30 free fermions in a polyomino of 15 squares

· A · · ·
· B C · ·
D E F G H
I J K L M
N O · · ·

A to O are unit squares. Spinless fermions fill the lowest 30 levels λₙ of the continuum −∇² in their union, which has hard walls. Bound each level and the total energy. Which level is sin πx sin πy?

Bounds are rounded outwards (lower ones down, upper ones up). Gaps and percentages come from the printed bounds.

With area 15, the Li–Yau bound on the sum is 2π×30²/15 ≥ 376.9. Cutting the region into rectangles, and freeing each side that isn't entirely wall, lowers every level. A rectangle's levels are π² times the sum of (half-waves/length)² along x and y:

piece | size | hard on | levels/π²
AB | 1×2 | left, top | (1/2)² + (1/4)² = 5/16; (1/2)² + (3/4)² = 13/16; (1/2)² + (5/4)² = 29/16; (3/2)² + (1/4)² = 37/16; too high: (3/2)² + (3/4)² = 45/16
C | 1×1 | right, top | (1/2)² + (1/2)² = 1/2; (1/2)² + (3/2)² = 5/2; (3/2)² + (1/2)² = 5/2; too high: (3/2)² + (3/2)² = 9/2
DEFIJK | 3×2 | left | (1/6)² + 0 = 1/36; (1/2)² + 0 = 1/4; (1/6)² + (1/2)² = 5/18; (1/2)² + (1/2)² = 1/2; (5/6)² + 0 = 25/36; (5/6)² + (1/2)² = 17/18; (1/6)² + 1 = 37/36; (1/2)² + 1 = 5/4; (7/6)² + 0 = 49/36; (7/6)² + (1/2)² = 29/18; (5/6)² + 1 = 61/36; (3/2)² + 0 = 9/4; (1/6)² + (3/2)² = 41/18; (7/6)² + 1 = 85/36; (1/2)² + (3/2)² = 5/2; (3/2)² + (1/2)² = 5/2; too high: (5/6)² + (3/2)² = 53/18
GHLM | 2×2 | right, bottom, top | (1/4)² + (1/2)² = 5/16; (3/4)² + (1/2)² = 13/16; (1/4)² + 1 = 17/16; (3/4)² + 1 = 25/16; (5/4)² + (1/2)² = 29/16; (1/4)² + (3/2)² = 37/16; too high: (5/4)² + 1 = 41/16
NO | 2×1 | left, right, bottom | (1/2)² + (1/2)² = 1/2; 1 + (1/2)² = 5/4; (1/2)² + (3/2)² = 5/2; (3/2)² + (1/2)² = 5/2; too high: 1 + (3/2)² = 13/4

Hard partitions raise every level:

piece | size | levels/π²
A | 1×1 | 1 + 1 = 2; too high: 1 + 2² = 5
BC, NO | 2×1 | (1/2)² + 1 = 5/4; 1 + 1 = 2; (3/2)² + 1 = 13/4; too high: (1/2)² + 2² = 17/4
DEFGHIJKLM | 5×2 | (1/5)² + (1/2)² = 29/100; (2/5)² + (1/2)² = 41/100; (3/5)² + (1/2)² = 61/100; (4/5)² + (1/2)² = 89/100; (1/5)² + 1 = 26/25; (2/5)² + 1 = 29/25; 1 + (1/2)² = 5/4; (3/5)² + 1 = 34/25; (4/5)² + 1 = 41/25; (6/5)² + (1/2)² = 169/100; 1 + 1 = 2; (7/5)² + (1/2)² = 221/100; (1/5)² + (3/2)² = 229/100; (2/5)² + (3/2)² = 241/100; (6/5)² + 1 = 61/25; (3/5)² + (3/2)² = 261/100; (8/5)² + (1/2)² = 281/100; (4/5)² + (3/2)² = 289/100; (7/5)² + 1 = 74/25; 1 + (3/2)² = 13/4; (9/5)² + (1/2)² = 349/100; (8/5)² + 1 = 89/25; (6/5)² + (3/2)² = 369/100; too high: (1/5)² + 2² = 101/25

Crouzeix–Raviart levels μₙ on triangles of diameter at most h give 1/λₙ ≤ 1/μₙ + (0.1893h)² (Liu). This proves λ₃₄ ≥ 35.3, which lets the Lehmann–Goerisch method turn 33 piecewise polynomial Ritz functions into lower bounds. Level by level, there are four lower bounds and two upper ones:

n | ≥ cut | ≥ enclosing 5×5 box | ≥ Liu | ≥ Lehmann | ≤ Ritz | ≤ partitioned
1 | 0.27 | 0.78 | 1.96 | 1.97576 | 1.97577 | 2.87
2 | 2.46 | 1.97 | 3.44 | 3.45809 | 3.45810 | 4.05
3 | 2.74 | 1.97 | 4.38 | 4.39655 | 4.39657 | 6.03
4 | 3.08 | 3.15 | 6.04 | 6.06882 | 6.06884 | 8.79
5 | 3.08 | 3.94 | 6.71 | 6.74204 | 6.74206 | 10.27
6 | 4.93 | 3.94 | 8.34 | 8.39136 | 8.39138 | 11.45
7 | 4.93 | 5.13 | 9.63 | 9.70381 | 9.70384 | 12.34
8 | 4.93 | 5.13 | 10.75 | 10.82345 | 10.82347 | 12.34
9 | 6.85 | 6.71 | 11.27 | 11.33045 | 11.33046 | 12.34
10 | 8.01 | 6.71 | 12.03 | 12.10670 | 12.10671 | 13.43
11 | 8.01 | 7.10 | 13.00 | 13.07841 | 13.07843 | 16.19
12 | 9.32 | 7.89 | 13.79 | 13.87649 | 13.87651 | 16.68
13 | 10.14 | 7.89 | 15.17 | 15.27401 | 15.27403 | 19.74
14 | 10.48 | 9.86 | 16.39 | 16.51813 | 16.51815 | 19.74
15 | 12.33 | 9.86 | 16.47 | 16.58210 | 16.58213 | 19.74
16 | 12.33 | 10.26 | 18.34 | 18.53170 | 18.53175 | 19.74
17 | 13.43 | 10.26 | 19.60 | 19.73920 | 19.73921 | 21.82
18 | 15.42 | 11.44 | 20.59 | 20.79615 | 20.79621 | 22.61
19 | 15.90 | 11.44 | 21.15 | 21.36810 | 21.36814 | 23.79
20 | 16.72 | 12.63 | 21.69 | 21.91627 | 21.91635 | 24.09
21 | 17.88 | 13.42 | 23.00 | 23.24695 | 23.24704 | 25.76
22 | 17.88 | 13.42 | 24.48 | 24.73759 | 24.73777 | 27.74
23 | 22.20 | 14.60 | 25.08 | 25.39434 | 25.39455 | 28.53
24 | 22.48 | 14.60 | 26.17 | 26.46487 | 26.46515 | 29.22
25 | 22.82 | 15.79 | 26.57 | 26.88947 | 26.88983 | 32.08
26 | 22.82 | 15.79 | 27.30 | 27.65426 | 27.65457 | 32.08
27 | 23.30 | 16.18 | 28.49 | 28.81697 | 28.81762 | 32.08
28 | 24.67 | 16.18 | 29.27 | 29.67988 | 29.68047 | 34.45
29 | 24.67 | 17.76 | 29.50 | 29.84501 | 29.84607 | 35.14
30 | 24.67 | 17.76 | 32.14 | 32.56239 | 32.56525 | 36.42

Below, bracketing sums the cut and partitioned columns, and the finer Liu row and the last row sum theirs. The other rows are separate runs. Rows with a polynomial degree use Lehmann–Goerisch and Ritz, on meshes that are plain or graded towards the re-entrant corners. Liu's totals are compared with the last upper bound.

method | size | total ≥ | total ≤ | gap/upper | time
bracketing | 5 and 4 pieces | 388 | 612 | 37% | –
Liu, h = 0.35 | 680 edges | 460.0 | – | 13% | 0.1 s
Liu, h = 0.088 | 11360 edges | 522.7 | – | 1.0% | 3.2 s
degree 2 | 201 functions | no bound, as Ritz value 33 is 37.34 | 553.0 | – | 20 ms
degree 3 | 481 functions | 516 | 530 | 2.6% | 60 ms
degree 3, graded | 889 functions | 520.9 | 529.0 | 1.5% | 90 ms
degree 5, graded | 3721 functions | 527.9693 | 527.9765 | 0.0014% | 0.4 s

The function sin πx sin πy vanishes on every grid line, so 2π² = 19.739… is an exact level. Only the enclosure of λ₁₇ contains it, so it is that level, and simple. It has 15 nodal domains, where Courant's theorem allows 17.